Building Bazley's bound for ¹A₁, ³B₂ and ¹B₂ in He₂H³⁺ (equilateral triangle, R = 1.25 bohr)

Two electrons move in the continuum around fixed nuclei: He(1), He(2) and H form an equilateral triangle of side R, where R = 1.25. In atomic units Ĥ = h₁ + h₂ + 1/r₁₂, with h = −∇²/2 − 2/r_He(1) − 2/r_He(2) − 1/r_H. Energies omit the nuclear repulsion, 2·2/1.25 + 4/1.25 = 6.4. The point group is C2v, with He(1) at (0, 0.63, −0.22), He(2) at (0, −0.63, −0.22) and H at (0, 0, 0.87). In each of the sectors ¹A₁ (totally symmetric), ³B₂ (transforming like y) and ¹B₂, the levels are E₀ ≤ E₁ ≤ …, with each multiplet counted once. Which configurations carry the lower bound on E₀?

Bounds are rounded outwards (lower ones down, upper ones up). Gaps and percentages come from the printed numbers.

The states of h below −0.57 are counted by the eigenvalues above 1 of its Birman–Schwinger kernel. Expanding that in 1950 Sturmians, with a bound on the rest, shows that eigenvalue number 31 is at most 0.966, so there are only 30: 13×a₁ + 7×b₂ + 7×b₁ + 3×a₂. Gaussian orbitals |i⟩ approximate those, and 3×a₁ + 2×b₂ + a₂ + 2×b₁ more, marked °, allow for correlation. Bounds on their residuals prove h ≥ Σ eᵢ|i⟩⟨i| − 0.57(1 − P), where P projects on all 38. These are the main ones used below, with their radius about the centre of charge, their mean inverse distance from each kind of centre (which shows where they sit) and their e:

orbital | √⟨r²⟩ | ⟨1/r_He(1)⟩ | ⟨1/r_H⟩ | e
1a₁ | 0.860 | 1.50 | 0.95 | −4.866
1b₂ | 1.09 | 1.50 | 0.76 | −3.512
2a₁ | 1.34 | 0.83 | 1.34 | −2.697
3a₁ | 2.2 | 0.63 | 0.52 | −1.851
4a₁ | 2.0 | 0.66 | 0.60 | −1.532
2b₂ | 2.3 | 0.59 | 0.58 | −1.495
3b₂ | 2.6 | 0.54 | 0.43 | −1.368
7a₁ | 4.1 | 0.34 | 0.31 | −0.968
8a₁ | 4.2 | 0.35 | 0.32 | −0.838
7b₂ | 4.8 | 0.30 | 0.26 | −0.764
13a₁ | 6.7 | 0.22 | 0.20 | −0.594
14a₁° | 2.4 | 1.08 | 0.77 | −0.380
9b₂° | 2.5 | 1.25 | 0.61 | −0.208
16a₁° | 2.9 | 1.07 | 0.62 | 0.020

Without repulsion a configuration has its bare energy, the sum of its e. A state with an electron outside P is only known to lie above −4.866 − 0.57 = −5.436, a ceiling on every bound from these orbitals. Bazley's projection restores part of the repulsion: by Cauchy–Schwarz, 1/r₁₂ is at least the operator that is (Q r₁₂ Q)⁻¹ on a set Q of configurations and 0 elsewhere, so that replacement lowers every level. A bound is set either by an eigenvalue of the matrix inside Q or by something left outside. Q starts from the lowest configuration. Each later step adds the lowest one outside if that holds the bound down, and otherwise the one that gains most at that step. The first few give a certificate: with their bare energies D on a diagonal and a rounded matrix M ≥ Q r₁₂ Q, completing squares in D + M⁻¹ − x leaves as many negative ones as there are eigenvalues below x. That is done with the exact M⁻¹ and shown rounded, without terms under 0.0005, and rounding M and x can leave it a little below the table's row for the same configurations. The conclusions use each table's last row, and not these short certificates.

¹A₁ has 16·17/2 (a₁⊗a₁) + 9·10/2 (b₂⊗b₂) + 9·10/2 (b₁⊗b₁) + 4·5/2 (a₂⊗a₂) = 236 configurations. From above, 256 correlated Gaussians give −8.6378, which leaves 1.0942 to recover from bare (1a₁)².

added to Q | its bare energy | bound set by | E₀ ≥ | recovered
(1a₁)² | −4.866 − 4.866 = −9.732 | Q's matrix | −8.824 | 83.0%
(1b₂)² | −3.512 − 3.512 = −7.024 | Q's matrix | −8.792 | 85.9%
1a₁ 3a₁ | −4.866 − 1.851 = −6.717 | Q's matrix | −8.769 | 88.0%
1a₁ 16a₁° | −4.866 + 0.020 = −4.846 | Q's matrix | −8.760 | 88.8%
1a₁ 7a₁ | −4.866 − 0.968 = −5.834 | Q's matrix | −8.751 | 89.7%
1a₁ 13a₁ | −4.866 − 0.594 = −5.460 | Q's matrix | −8.742 | 90.5%
(2a₁)² | −2.697 − 2.697 = −5.394 | Q's matrix | −8.737 | 90.9%
all 236 |  | Q's matrix | −8.691 | 95.1%

For the first three, with x = −8.771:

rows of M | rows of M⁻¹, to four decimals | diagonal of D + M⁻¹ − x
1.101  −0.269  −0.270 | 0.9811  0.1832  0.1146 | 0.0201
−0.269  1.366  0.119 | 0.1832  0.7699  −0.0199 | 2.5169
−0.270  0.119  2.122 | 0.1146  −0.0199  0.4869 | 2.5409

The quadratic form is about 2.541(v₃ + 0.045v₁ − 0.008v₂)² + 2.517(v₂ + 0.073v₁)² + 0.0015v₁². Outside Q nothing is below 1a₁ 2a₁ at −7.563, so E₀ ≥ −8.771, against the table's −8.769.

³B₂ has 16·9 (a₁⊗b₂) + 9·4 (b₁⊗a₂) = 180 configurations. From above, 256 correlated Gaussians give −7.6471, which leaves 0.7309 to recover from bare 1a₁ 1b₂.

added to Q | its bare energy | bound set by | E₀ ≥ | recovered
1a₁ 1b₂ | −4.866 − 3.512 = −8.378 | Q's matrix | −7.721 | 89.9%
1b₂ 3a₁ | −3.512 − 1.851 = −5.363 | Q's matrix | −7.711 | 91.3%
1b₂ 4a₁ | −3.512 − 1.532 = −5.044 | Q's matrix | −7.706 | 91.9%
1b₂ 14a₁° | −3.512 − 0.380 = −3.892 | Q's matrix | −7.702 | 92.5%
1a₁ 9b₂° | −4.866 − 0.208 = −5.074 | Q's matrix | −7.699 | 92.9%
1a₁ 3b₂ | −4.866 − 1.368 = −6.234 | Q's matrix | −7.696 | 93.3%
1b₂ 8a₁ | −3.512 − 0.838 = −4.350 | Q's matrix | −7.693 | 93.7%
all 180 |  | Q's matrix | −7.662 | 98.0%

For the first three, with x = −7.707:

rows of M | rows of M⁻¹, to four decimals | diagonal of D + M⁻¹ − x
1.523  −0.252  −0.182 | 0.6750  0.0729  0.0526 | 0.0040
−0.252  2.269  0.088 | 0.0729  0.4493  −0.0119 | 2.7933
−0.182  0.088  2.213 | 0.0526  −0.0119  0.4567 | 3.1197

The quadratic form is about 3.120(v₃ + 0.017v₁ − 0.004v₂)² + 2.793(v₂ + 0.026v₁)² + 0.0012v₁². Outside Q nothing is below 1a₁ 2b₂ at −6.361, so E₀ ≥ −7.707, against the table's −7.706.

¹B₂ has 16·9 (a₁⊗b₂) + 9·4 (b₁⊗a₂) = 180 configurations. From above, 256 correlated Gaussians give −7.1328, which leaves 1.2452 to recover from bare 1a₁ 1b₂.

added to Q | its bare energy | bound set by | E₀ ≥ | recovered
1a₁ 1b₂ | −4.866 − 3.512 = −8.378 | Q's matrix | −7.362 | 81.6%
1a₁ 3b₂ | −4.866 − 1.368 = −6.234 | Q's matrix | −7.350 | 82.6%
1a₁ 9b₂° | −4.866 − 0.208 = −5.074 | Q's matrix | −7.334 | 83.8%
1a₁ 2b₂ | −4.866 − 1.495 = −6.361 | Q's matrix | −7.323 | 84.7%
1a₁ 7b₂ | −4.866 − 0.764 = −5.630 | Q's matrix | −7.313 | 85.5%
1b₂ 4a₁ | −3.512 − 1.532 = −5.044 | Q's matrix | −7.306 | 86.1%
1b₂ 14a₁° | −3.512 − 0.380 = −3.892 | Q's matrix | −7.298 | 86.7%
all 180 |  | Q's matrix | −7.220 | 93.0%

For the first three, with x = −7.336:

rows of M | rows of M⁻¹, to four decimals | diagonal of D + M⁻¹ − x
0.984  −0.197  −0.164 | 1.0531  0.0984  0.1028 | 0.0111
−0.197  2.494  −0.369 | 0.0984  0.4212  0.0843 | 1.5232
−0.164  −0.369  2.034 | 0.1028  0.0843  0.5152 | 2.7772

The quadratic form is about 2.777(v₃ + 0.037v₁ + 0.030v₂)² + 1.521(v₂ + 0.063v₁)² + 0.0013v₁². Outside Q nothing is below 1a₁ 2b₂ at −6.361, so E₀ ≥ −7.336, against the table's −7.334.

Taking out of the full Q every configuration with an orbital of one symmetry lowers the bounds by:

orbitals | ¹A₁ | ³B₂ | ¹B₂
a₁ | 1.041 (to bare (1a₁)²) | 0.716 (to bare 1a₁ 1b₂) | 1.158 (to bare 1a₁ 1b₂)
b₂ | 0.047 | 0.716 (to bare 1a₁ 1b₂) | 1.158 (to bare 1a₁ 1b₂)
b₁ | 0.013 | 0.003 | 0.014
a₂ | 0.002 | 0.003 | 0.014

The full bounds took 21 s. In the vector that attains each (uncertified), the slack comes from the projected repulsion and from replacing h by e. Those two parts reach from the unrounded bound up to that vector's own true energy, and so need not add up to the gap to the Gaussians' upper bound. That gap is also given relative to the ionization energy (the ion's ground energy, from a separate trial function, less this level's upper bound: −4.864 + 8.637 = 3.773 for ¹A₁, −4.864 + 7.647 = 2.783 for ³B₂, −4.864 + 7.132 = 2.268 for ¹B₂).

sector | leading weights | true − projected repulsion | ⟨h₁ + h₂⟩ − bare | gap
¹A₁ | (1a₁)² 0.982, (1b₂)² 0.0086, 1a₁ 3a₁ 0.0048 | 1.0431 − 0.9858 = 0.0573 | 0.0046 | 0.0532 (1.4%)
³B₂ | 1a₁ 1b₂ 0.994, 1b₂ 3a₁ 0.0011, 1a₁ 2b₂ 0.00098 | 0.7108 − 0.7004 = 0.0104 | 0.0052 | 0.0149 (0.54%)
¹B₂ | 1a₁ 1b₂ 0.970, 1a₁ 2b₂ 0.0085, 1a₁ 3b₂ 0.0074 | 1.1717 − 1.0801 = 0.0916 | 0.0128 | 0.0872 (3.8%)